Weighted clusters for a compass-type model on a six-coordinated tetragonal net, K = (1, 0.4)

Spins 1/2 with Pauli matrices σ = (X, Y, Z) sit on an infinite six-coordinated tetragonal net. Its 3D cell has four sites (A1 to A4), and A4(1,0,0) is A4 shifted by (1,0,0) cells. Each cell's twelve bonds form two symmetry classes:
class 1, K₁ = 1: x-bonds A1–A4(1,0,0), A1–A4(1,0,−1); y-bonds A2–A3(0,−1,0), A2–A3(0,−1,−1) (making chains)
class 2, K₂ = 0.4: z-bonds A1–A2, A1–A2(0,0,−2), A1–A3, A1–A3(0,0,−2), A2–A4, A2–A4(0,0,2), A3–A4, A3–A4(0,0,2) (making one-dimensional strands)
H = Σ K σᵞᵢσᵞⱼ counts each bond once. Here γ is the bond's own axis. Bound the ground-state energy per site, e.

Bounds are rounded outwards (lower ones down, upper ones up), and a tiny safety margin can shift even round values. Gaps and percentages come from the printed numbers.

Let k₁, k₂ be the means of ⟨σᵞσᵞ⟩ over each class. Then e = k₁ + 0.8 k₂. A symmetry that permutes the bonds' axes permutes X, Y and Z with them, by a rotation that includes time reversal if the permutation is odd. A site's half of its bonds splits by axis into anticommuting sums, with norms (1, 0.8) at A1. Their squares add, so e ≥ −√(1² + 0.8²) ≥ −1.2807.

Any state bounds e from above. These repeat a unit along the given cell vectors, perhaps with commuting or disjoint gates on top, so that interval arithmetic can evaluate them on the infinite lattice.
optimized unit | repeated by | e ≤
four unentangled spins | (1,0,0) (0,1,0) (0,0,1) | −1 + 10⁻⁶
four spins with 12 commuting gates exp(−iθSᶻSᶻ), one a bond, in local axes | (1,0,0) (0,1,0) (0,0,1) | −1.0394
one 16-site cluster | (1,0,1) (1,0,−3) (0,1,2) | −1.0075
one 16-site cluster joined by two 4-site gates | (1,0,0) (0,1,0) (0,0,4) | −1.0075

For Anderson's cluster bound, spread one cell's total couplings, 4 for k₁ and 3.2 for k₂, over the matching terms in a cluster, to make an operator W. Averaged over its symmetry copies, ⟨W⟩ = 4e in the ground state, so e ≥ λ/4 for its lowest eigenvalue λ. The weights can be tuned, and other terms added with weights that cancel over equivalent places, since neither changes that average. These are five of 38 clusters tried with tuned weights, each the best trade-off of bound and simplicity in its size range, except IV, picked as a weaker contrast:
I, a class-2 bond with four of its ten neighbours: A1, A2, A3, A4, A4(1,0,0), A3(0,−1,−1)
II, a class-2 square with four of its twelve neighbours: A1, A2, A4, A3, A2(0,1,0), A4(1,0,0), A1(−1,0,1), A3(0,−1,−1)
III, a class-2 square with seven of its twelve neighbours: A1, A2, A4, A3, A4(0,0,2), A1(0,0,2), A2(0,0,−2), A3(0,0,−2), A1(−1,0,1), A2(0,1,0), A3(0,−1,−1)
IV, a hexagon with four of its 24 neighbours and one further site: A1, A3, A2(0,1,0), A3(0,0,−1), A1(0,0,1), A4(1,0,0), A4, A4(0,0,1), A1(−1,0,1), A2, A2(0,0,−1)
V, a class-2 square with eight of its twelve neighbours: A1, A2, A4, A3, A1(0,0,2), A2(0,0,−2), A3(0,0,−2), A4(0,0,2), A2(0,1,0), A4(1,0,0), A1(−1,0,1), A3(0,−1,−1)

The table has certified lower bounds on e, with the number of free weights in brackets. The gap is from a row's best bound to the best trial state's energy, relative to that energy's magnitude, 1.0394.
cluster | sites | bonds by class | equal weights | tuned weights | added pair terms | added four-site terms | gap | seconds
I | 6 | 2+4 | −1.3266 | −1.1890 (2) | −1.1890 (8) | −1.1890 (46) | 14% | 0.2
II | 8 | 4+4 | −1.1890 | none free | none free | none free | 14% | 0.2
III | 11 | 3+12 | −1.3056 | −1.1685 (6) | −1.1513 (66) | not run | 11% | 13
IV | 11 | 6+8 | −1.2105 | −1.1890 (2) | −1.1890 (33) | not run | 14% | 0.8
V | 12 | 4+12 | −1.2243 | −1.1683 (1) | −1.1513 (6) | not run | 11% | 2
On III, tuned weights close 52% of the gap from −1.3056 and added pair terms 6.5%.

Number the sites of III from 1 to 11. Each row's terms share its weight evenly.
for | terms | equal weight | mean in a ground state of that W | tuned weight
k₁ | 2–11, 4–10 | 8/3 | −0.819 | 1.73
k₁ | 3–9 | 4/3 | −0.848 | 2.27
k₂ | 1–2, 1–4 | 8/15 | −0.571 | 0.46
k₂ | 1–7, 1–8 | 8/15 | −1.000 | −0.18
k₂ | 2–3, 3–4 | 8/15 | −0.343 | 2.29
k₂ | 2–5, 4–5 | 8/15 | −0.571 | 0
k₂ | 2–6, 4–6 | 8/15 | −0.571 | 0.01
k₂ | 3–7, 3–8 | 8/15 | −0.523 | 0.62
Equal weights let k₂ be −1.000 on 1–7 but −0.343 on the equivalent 2–3. Tuning gives these two terms the weights −0.090 and 1.1, and both means become −0.507 in a mixture of the tuned W's lowest states. With these rounded weights, interval Cholesky factorization proves W ≥ −4.6760, so e ≥ −1.1690. The table's −1.1685 comes from a separate certificate, with the weights tuned to seven decimals.

That optimum still tells apart operators that the lattice makes equivalent. Added terms equalize the set below, the best of up to four tried, using three of the 60 further free weights.
added terms | mean beforehand | weight
Z₁Z₃ | 0.430 | −0.235
Z₂Z₄ | 0.450 | −0.015
Z₅Z₆ | 0.999 | 0.022
Z₇Z₈ | 1.000 | 0.228
The eight earlier weights are now 1.402, 2.598, 0.223, −0.29, 1.85, 0.051, 0.051, 1.315. With this rounding, W ≥ −4.6061, so e ≥ −1.1516, a gain of 0.0174. The table's −1.1513 comes from a separate certificate, with all 66 free weights tuned to seven decimals.

The best lower bound is the table's entry for III with added pair terms, whose certificate isn't printed. So −1.1513 ≤ e ≤ −1.0394, which is 0.0394 to 0.1513 below the unentangled state's −1. Diagonalizing 16 sites with periods (1,0,0) (0,1,0) (0,0,4) gives an uncertified −1.0532.
uncertified mean | optimum of cluster III | best trial state | difference × coefficient in e
k₁ | −0.7463 | −0.9618 | −0.2155
k₂ | −0.5062 | −0.0971 | 0.3273
The last column adds up to 0.1118, which differs from cluster III's gap of 0.1119 owing to rounding.

Retuning cluster III, without added terms, at other values of K₂ gives these bounds, beside its uncertified means:
K₂ | e ≥ | k₁ | k₂
−0.2 | −1.0333 | −0.96 | 0.19
0 | −1.0001 | −1.00 | 0.00
0.2 | −1.0333 | −0.96 | −0.19
0.6 | −1.4307 | −0.50 | −0.77
0.8 | −1.7654 | −0.35 | −0.88
1.2 | −2.5066 | −0.22 | −0.95
Used as a trial state at another K₂, the original ground state has energy e + (2k₂)(K₂ − 0.4), which can't be below that row's bound. Since e ≤ −1.0394, K₂ = 0.8 gives k₂ ≥ (−1.7654 + 1.0394)/0.8 ≥ −0.908 and K₂ = 0 gives k₂ ≤ (−1.0001 + 1.0394)/(−0.8) ≤ −0.049.